How strongly is ⁴⁰Ca²⁺–¹³²Xe bound?

Let ρ = r/(3 Å) > 0 be the scaled separation in ⁴⁰Ca²⁺–¹³²Xe, and u = 1/ρ. At rotational quantum number J, in cm⁻¹,

H = −B d²/dρ² + BJ(J + 1)u² + V, B = 0.06107, V = −2400u⁴ − 68700u⁶ + 100400u⁸ − 47200u¹⁰ + 7700u¹².

B belongs to the reduced mass 30.67 daltons. V was fitted to counterpoise-corrected CCSD(T) energies in a diffuse triple-zeta basis from 2.4 to 7.8 Å (rms error 1% of the depth), so its coefficients are not the true long-range constants. The rounded numbers define H, whose continuum starts at 0.

Bound the lowest energy E at J = 0, and find the highest J at which H has a negative eigenvalue. All claims are about this model, not about experiment.

Bounds, including the tabulated min U and any figure marked "at least" or "at most", are rounded outwards (lower ones down, upper ones up). The percentages below come from the printed numbers.

V is lowest at u = 0.9939 (r = 3.018 Å), so E ≥ −10205.45. The harmonic quantum there is 186.3. For any W(u), H = B(−d/dρ + W)(d/dρ + W) + U at J = 0, with U = V − 0.06107(W² + u² dW/du), so E ≥ min U. The wall 7700u¹² keeps U bounded below only if W has degree at most 6, with a top coefficient of at most 356 in size. With a constant and one power, the bounds and their slack (the distance to the best upper bound below, −10112.55054) are:

W | min U | slack/zero-point energy (92.9)
408 − 410u | −10181 | 74%
407 − 410u² | −10157 | 48%
407 − 416u³ | −10132 | 21%
248 − 254u⁴ | −10146 | 36%
150 − 153u⁵ | −10161 | 52%
90 − 93u⁶ | −10173 | 65%

The best of these has U ≈ −10116.18 + 20679.77u³ − 2323.78u⁴ − 79268.53u⁶ + 100400.00u⁸ − 47200.00u¹⁰ + 7700.00u¹², with minima −10116.2 at u = 0, −10131.2 at u = 0.99 and −6308.9 at u = 1.43. Each row below adds the power for which the search found the highest bound (the time is for its last solution alone):

added | W | min U | slack | time
u | 405 + 24u − 438u³ | −10129 | 18% | 300 ms
u⁶ | 51.823202 + 852.010834u − 1026.11367u³ + 110.930704u⁶ | −10112.55144 | 0.00097% | 500 ms

From above, ρ^1541 exp(−1529.3ρ) has ⟨uⁿ⟩ = 3058.6ⁿ(3082 − n)!/3082!. Its kinetic energy is 46.3577 and ⟨V⟩ = −2332.4763 − 65949.5737 + 95324.1377 − 44380.2880 + 7179.3179, so E ≤ −10112.524. With the same exponential, Ritz's method gives −10112.55049 with ρ^1540 to ρ^1543 and −10112.55054 with ρ^1538 to ρ^1547. The dissociation energy of ⁴⁰Ca²⁺–¹³²Xe thus lies in [10112.55054, 10112.55144] cm⁻¹, at least 99.0% of the well's depth. The harmonic level, min V plus half the quantum or −10112.3, is too high by at least 0.25.

Rotation unbinds the pair once 0.06107J(J + 1) + U/u² ≥ 0 everywhere. With W = 0, V/u² ≥ −11294.834, which rules out J ≥ 430. With W = 428.56u − 532u³,

U/u² ≈ −11242.5127 + 25544.6451u² − 85984.2757u⁴ + 100400.0000u⁶ − 47200.0000u⁸ + 7700.0000u¹⁰ ≥ −11242.5128,

and 0.06107·429·430 = 11265.5829 rules out J ≥ 429. At J = 428, 60 powers of ρ give an energy of at most −9.80. So the last bound rotational level of ⁴⁰Ca²⁺–¹³²Xe has J = 428.

Gaps and ratios use the printed bounds unless stated. Intermediate decimals and uncertified values are each rounded from full precision. The final lower bound is that of the W with 4 adjustable terms.